Sturmian bounds for Li₂He₂H₄¹³⁺ as a piece of the face-centred cubic lattice

Nuclei 1–8, of charges 3, 1, 2, 1, 1, 2, 1, 3, are fixed at (0,0,1), (1,1,1), (1,2,0), (2,0,1), (2,2,1), (3,0,0), (3,1,1) and (4,2,1), in units of 0.5/√2. An electron in ℝ³, at distances r₁, …, r₈ from them, has H = −½Δ − 3/r₁ − 1/r₂ − 2/r₃ − 1/r₄ − 1/r₅ − 2/r₆ − 1/r₇ − 3/r₈ in atomic units. We enclose its ground energy E.

Bounds are rounded outwards (lower ones down, upper ones up), and the ratios Mv/v up for E's lower bound and down for its upper one. Gaps and percentages of −E come from the printed bounds.

The point group C₂ makes the sites within {1,8}, {2,7}, {3,6} and {4,5} equivalent. The table gives the distances Rᵢⱼ, the potential of the other charges Zⱼ, and ⟨H⟩ (rounded up) in each nucleus's own 1s orbital. Distances, overlaps and matrices are shown rounded, but used unrounded.
site | to 1 | to 2 | to 3 | to 4 | to 5 | to 6 | to 7 | to 8 | Σ Zⱼ/Rᵢⱼ | 1s energy
1 | 0 | 0.5 | 0.866 | 0.707 | 1 | 1.12 | 1.12 | 1.58 | 11.3 | −15.4
2 | 0.5 | 0 | 0.5 | 0.5 | 0.5 | 0.866 | 0.707 | 1.12 | 20.4 | −11.2
3 | 0.866 | 0.5 | 0 | 0.866 | 0.5 | 1 | 0.866 | 1.12 | 14.5 | −14.6
4 | 0.707 | 0.5 | 0.866 | 0 | 0.707 | 0.5 | 0.5 | 1 | 19.0 | −11.1
Site 1 gives E ≤ −15.4, and merging all 14 units of charge gives E ≥ −98.

In the inner product of −½Δ + k²/2, k/rᵢ = Σₙ Pᵢₙ/n, where Pᵢₙ projects on the n² Sturmians of shell n about site i (hydrogen orbitals, all with exponent k). So H ≥ −k²/2 exactly when K = Σ ZᵢPᵢₙ/n is at most k (Birman–Schwinger). Past shell N, replacing 1/n by 1/(N+1) raises K and gives a lower bound on E, while replacing it by 0 gives an upper bound. As Σₙ Pᵢₙ = 1, either leaves a finite matrix.

For N = 1, K ≤ 7 + ½Σ ZᵢPᵢ₁, and that sum's nonzero eigenvalues are those of Mᵢⱼ = S(Rᵢⱼ)Zⱼ, with the overlap S(R) = (1+kR)e^(−kR). For a positive v, the top one lies between the least and greatest (Mv)ᵢ/vᵢ (Collatz–Wielandt). At k = 8.6, S(0.5) = 0.072, S(0.707) = 0.016, S(0.866) = 0.0049, S(1) = 0.0018, S(1.12) = 0.00071 and the rest are under 0.0005. Here are M, with its columns summed over equivalent sites, and a v:
M | 1,8 | 2,7 | 3,6 | 4,5 | v | Mv/v
1 | 3.000 | 0.073 | 0.011 | 0.018 | 1 | 3.102
2 | 0.218 | 1.016 | 0.154 | 0.144 | 1 | 1.532
3 | 0.017 | 0.077 | 2.004 | 0.077 | 1 | 2.175
4 | 0.054 | 0.144 | 0.154 | 1.016 | 1 | 1.368
So K ≤ 7 + 3.102/2 ≤ 8.6, and E ≥ −36.98.
For the upper bound, K ≥ Σ ZᵢPᵢ₁. At k = 4, S(0.5) = 0.406, S(0.707) = 0.226, S(0.866) = 0.140, S(1) = 0.092, S(1.12) = 0.063 and S(1.58) = 0.013. Here are M, with its columns summed over equivalent sites, and a v:
M | 1,8 | 2,7 | 3,6 | 4,5 | v | Mv/v
1 | 3.039 | 0.469 | 0.404 | 0.318 | 5 | 4.085
2 | 1.406 | 1.226 | 1.091 | 0.812 | 5 | 4.154
3 | 0.607 | 0.546 | 2.183 | 0.546 | 4 | 4.169
4 | 0.954 | 0.812 | 1.091 | 1.226 | 4 | 4.524
So K reaches 4.085 ≥ 4, and E ≤ −8.

More shells, with k tuned, give these bounds in interval arithmetic. Only functions invariant under C₂ are needed, as the ground state is positive.
N | functions | tail 14/(N+1) | lower | upper | gap/(−E) | time
1 | 4 | 7 | −36.2 | −8.3 | 146% | 20 ms
2 | 20 | 14/3 | −23.1 | −12.9 | 53% | 10 ms
3 | 56 | 7/2 | −19.9 | −16.5 | 18% | 20 ms
4 | 120 | 14/5 | −19.4 | −18.3 | 5.8% | 30 ms
6 | 364 | 2 | −19.15 | −18.98 | 0.89% | 90 ms
8 | 816 | 14/9 | −19.117 | −19.052 | 0.34% | 0.4 s
10 | 1540 | 14/11 | −19.106 | −19.072 | 0.18% | 2.1 s
From N = 6 to 10 the gap falls like N^−3.2. The upper bound passes site 1's −15.4 by N = 3. An uncertified Ritz calculation in 416 Gaussians gives −19.093.

A cut only misprices the weight beyond it. Here, uncertified, are the N = 10 trial state's weights ⟨Pᵢₙ⟩ in percent, the Gaussians' ⟨1/rᵢ⟩ = −∂E/∂Zᵢ, and the same derivative of the N = 2 lower bound.
site | n=1 | 2 | 3 | 4 | 5 | n>5 | ⟨1/rᵢ⟩ | at N=2
1 | 9.1 | 17.5 | 28.1 | 25.9 | 12.4 | 7.0 | 1.41 | 3.85
2 | 26.3 | 38.9 | 23.2 | 7.9 | 1.9 | 1.8 | 2.11 | 2.43
3 | 12.6 | 29.6 | 34.6 | 16.9 | 3.7 | 2.6 | 1.66 | 2.15
4 | 20.8 | 41.6 | 28.3 | 6.5 | 1.0 | 1.8 | 1.99 | 2.21
So ⟨−½Δ⟩ ≈ −19.09 + 6×1.41 + 2×2.11 + 4×1.66 + 2×1.99 ≈ 4.2. Cutting only some sites from 8 shells to 2 drops the lower bound from −19.12 to −20.49 for {1,8} (7.2% of −E), −19.61 for {3,6} (2.6%), −19.24 for {2,7} (0.63%) and −19.22 for {4,5} (0.52%).

Taking one nucleus away, with the others fixed, releases its repulsion less the rise in E:
removed | N | new E | repulsion lost | net energy released
1 | 7 | [−15.839, −15.768] | [33.912, 33.913] | [30.57, 30.68]
2 | 7 | [−17.26, −17.14] | [20.406, 20.407] | [18.44, 18.60]
3 | 7 | [−16.26, −16.14] | [28.913, 28.914] | [25.94, 26.11]
4 | 7 | [−17.29, −17.16] | [18.966, 18.967] | [17.02, 17.19]
Losing nucleus 1 provably releases most among these.